Ground-state energy of a 3:2 mixture of point ions with Z = 1 and 2 in 2 dimensions

Classical point ions of the species P and Q, with charges Z = 1 and 2, fill a plane in the proportions 3:2. The pair energy is Z_i Z_j/r. A rigid background of charge density −1 neutralizes them, so a formula unit takes the area 7. Bound E₀, the infimum of the energy per formula unit P₃Q₂ over all periodic arrangements, with any cell.

Bounds are rounded outwards (lower ones down, upper ones up). Gaps and other differences come from the printed bounds.

Write 1/r = ∫ exp(−τr²) dτ/√(πτ). Each Gaussian is nonnegative and so is its transform, so it contributes at least the larger of 0 and ½[7π/τ − 11], from the mean density and ΣZ² = 11, before the background removes the first term. They cross at τ = (7/11)π. Integrating gives Onsager's smearing bound, E₀ ≥ −2 × 11 × √(7/11) ≥ −17.550.

Neutral crystals can coexist as thick slabs, and their energies add. The table gives Ewald energies per particle. It has the pure crystals and the best compounds tried (overall or for this composition), whose free parameters are tuned within a range.
formula | structure type | if unmixed | change | value, at most
P | triangular | – | – | −1.960515
Q | triangular | – | – | −5.545176
PQ₂ | double rows (b/a = 4.32) | −4.350289 | 0.0026 | −4.347690
P₂Q | centred honeycomb | −3.155402 | −0.0011 | −3.156513
P₂Q | double rows (b/a = 2) | −3.155402 | −0.00011 | −3.155513
P₄Q | squares in squares | −2.677447 | −0.00063 | −2.678081
The lowest combination with the right composition is (1/2) Q + (3/2) P₂Q, with E ≤ −16.9768. Here P₂Q is p6mm with a = 2.149, Q at (0, 0), P at (1/3, 2/3).

More generally, replace each pair energy by a smooth h_ij(r) that is no larger. If the matrix of Fourier transforms ĥ_ij(k) is positive semidefinite, the sum of h over all pairs and self-pairs is a sum of squares over k, so keeping k = 0 alone gives E₀ ≥ [Σ n_i n_j ∫(h_ij − v_ij)/7 − Σ n_i h_ii(0)]/2, where n = 3, 2 and v_ij is the true pair energy. A semidefinite program takes h_ij as a Gaussian-smoothed pair energy plus a polynomial in r² times a Gaussian, and interval arithmetic verifies it. Its dual is the relaxed optimum, a set of neighbour shells (uncertified, and counted only above 0.02 neighbours) that no crystal need have. The table has the nearest shell of each kind of pair. Gaps are relative to the size of the upper bound.
method | P around P | Q around P | Q around Q | lower bound | gap | seconds (per Gaussian width)
Gaussians | – | – | – | −17.550 | 3.4% | –
degree 3 | 2.08 at 1.14 | 3.99 at 1.33 | 1.74 at 1.53 | −17.0441 | 0.40% | 0.1
degree 7 | 1.68 at 1.09 | 3.69 at 1.30 | 1.65 at 1.53 | −17.0095 | 0.19% | 0.2
degree 15 | 1.69 at 1.10 | 3.68 at 1.30 | 1.44 at 1.51 | −17.0069 | 0.18% | 0.5
degree 25 | 1.69 at 1.10 | 3.68 at 1.30 | 1.43 at 1.51 | −17.0068 | 0.18% | 0.98
So −17.0068 ≤ E₀ ≤ −16.9768. For comparison, Q has 6 Q around Q at 1.52; P₂Q has 3 P around P at 1.24, 3 Q around P at 1.24 and 6 Q around Q at 2.15.

Do the species mix? For one species with Z = 1 at density 1, the same method proves an energy ε of at least −1.9605158 per particle. By scaling, a fully separated state, whatever its crystals, has E ≥ Σ n Z^(3/2) ε ≥ −16.9719, and the pure crystals above give E ≤ −16.9718. The combination above is lower, so mixing saves between 0.0049 and 0.035 per formula unit.